Anticommutation bounds for the Kitaev model in a field on a 2×8 grid

With Pauli matrices X, Y, Z on 16 sites, H is the sum of
−XᵢXⱼ on i–j = 1–2, 3–4, 5–6, 7–15, 9–10, 11–12, 13–14
−2YᵢYⱼ on i–j = 2–3, 4–5, 6–7, 8–16, 10–11, 12–13, 14–15
−2ZᵢZⱼ on i–j = 1–9, 2–10, 3–11, 4–12, 5–13, 6–14, 7–8, 15–16
−Zᵢ on every site
Bound its lowest eigenvalue E₀.

Bounds, including those on the stars' eigenvalues, are rounded outwards (lower ones down, upper ones up). Percentages come from the printed bounds.

The 38 terms alone give E₀ ≥ −23×1 − 15×2 = −53. If strings P anticommute in pairs, (Σ cP)² = Σ c². Split H into such groups, and add up their minima:
  −X₁X₂ − 2Z₁Z₉ ≥ −√5
  −X₃X₄ − 2Y₂Y₃ − 2Z₃Z₁₁ ≥ −3
  −X₅X₆ − 2Y₄Y₅ − 2Z₅Z₁₃ ≥ −3
  −X₇X₁₅ − 2Y₆Y₇ − 2Z₇Z₈ ≥ −3
  −X₉X₁₀ − 2Y₁₀Y₁₁ − 2Z₂Z₁₀ ≥ −3
  −X₁₁X₁₂ − 2Y₁₂Y₁₃ − 2Z₄Z₁₂ ≥ −3
  −X₁₃X₁₄ − 2Y₁₄Y₁₅ − 2Z₆Z₁₄ ≥ −3
  −2Y₈Y₁₆ − 2Z₁₅Z₁₆ ≥ −√8
  the 16 terms left, one by one, ≥ −16
So E₀ ≥ −√5 − 6×3 − √8 − 16×1 ≥ −39.065.

Halving some terms between two groups does better:
  −0.5X₁X₂ − Y₂Y₃ − 2Z₂Z₁₀ ≥ −√5.25
  −0.5X₁X₂ − Z₁ ≥ −√1.25
  −0.5X₃X₄ − Y₂Y₃ − Z₃ ≥ −1.5
  −0.5X₃X₄ − Y₄Y₅ − Z₄ ≥ −1.5
  −0.5X₅X₆ − Y₄Y₅ − 2Z₅Z₁₃ ≥ −√5.25
  −0.5X₅X₆ − Y₆Y₇ − 2Z₆Z₁₄ ≥ −√5.25
  −0.5X₇X₁₅ − Y₆Y₇ − 2Z₇Z₈ ≥ −√5.25
  −0.5X₇X₁₅ − Y₁₄Y₁₅ − 2Z₁₅Z₁₆ ≥ −√5.25
  −0.5X₉X₁₀ − Y₁₀Y₁₁ − Z₁₀ ≥ −1.5
  −0.5X₉X₁₀ − 2Z₁Z₉ ≥ −√4.25
  −0.5X₁₁X₁₂ − Y₁₀Y₁₁ − 2Z₃Z₁₁ ≥ −√5.25
  −0.5X₁₁X₁₂ − Y₁₂Y₁₃ − 2Z₄Z₁₂ ≥ −√5.25
  −0.5X₁₃X₁₄ − Y₁₂Y₁₃ − Z₁₃ ≥ −1.5
  −0.5X₁₃X₁₄ − Y₁₄Y₁₅ − Z₁₄ ≥ −1.5
  −Y₈Y₁₆ − Z₈ ≥ −√2
  −Y₈Y₁₆ − Z₁₆ ≥ −√2
  the 8 terms left, one by one, ≥ −8
So E₀ ≥ −7×√5.25 − √1.25 − 5×1.5 − √4.25 − 2×√2 − 8×1 ≥ −37.548.

Or split H into stars, each with the field on a site and half of each of its bonds. Their lowest eigenvalues are at least −2.062 for {1,9}, −2.292 for {2…7,10…15} and −2.237 for {8,16}, so E₀ ≥ −36.102.

From above, take a stabilizer state with Z₁ = Z₂ = Z₃ = Z₄ = Z₅ = Z₆ = Z₇ = Z₈ = Z₉ = Z₁₀ = Z₁₁ = Z₁₂ = Z₁₃ = Z₁₄ = Z₁₅ = Z₁₆ = +1. Then Z₁Z₉ = Z₁·Z₉ = +1, Z₂Z₁₀ = Z₂·Z₁₀ = +1, Z₃Z₁₁ = Z₃·Z₁₁ = +1, Z₄Z₁₂ = Z₄·Z₁₂ = +1, Z₅Z₁₃ = Z₅·Z₁₃ = +1, Z₆Z₁₄ = Z₆·Z₁₄ = +1, Z₇Z₈ = Z₇·Z₈ = +1 and Z₁₅Z₁₆ = Z₁₅·Z₁₆ = +1. The other 14 terms average 0, as each anticommutes with one of these (X₁X₂ with Z₁, X₃X₄ with Z₃, X₅X₆ with Z₅, X₇X₁₅ with Z₇, X₉X₁₀ with Z₉, X₁₁X₁₂ with Z₁₁, X₁₃X₁₄ with Z₁₃, Y₂Y₃ with Z₂, …). So E₀ ≤ −8×2 − 16×1 = −32.

A Lanczos vector on 65,536 states certifies E₀ ≤ −34.91603. Relative to that upper bound, the groups are 7.5% off, the stars 3.4% and the stabilizer state 8.4%. A moment bound minimizes ⟨H⟩ requiring only ⟨O†O⟩ ≥ 0, for O in the span of 1 and:
  the 48 single Paulis (172 moments after symmetry): E₀ ≥ −39.573, 13% off
  the 38 terms, knowing only which anticommute (Lovász): E₀ ≥ −36.088, 3.4% off
  the terms, with their true products (347 moments): E₀ ≥ −35.266, 1.0% off
  + all strings on a site or bond (2706 moments, 8 s): E₀ ≥ −34.929, 0.037% off
  + products of touching terms (3583 moments, 18 s): E₀ ≥ −34.9214, 0.015% off

Uncertified means of each type of term:
term | Lovász | last relaxation | a ground state
XX | 0.220 | 0.161 | 0.159
YY | 0.438 | 0.336 | 0.335
ZZ | 0.888 | 0.885 | 0.885
Z | 0.888 | 0.933 | 0.934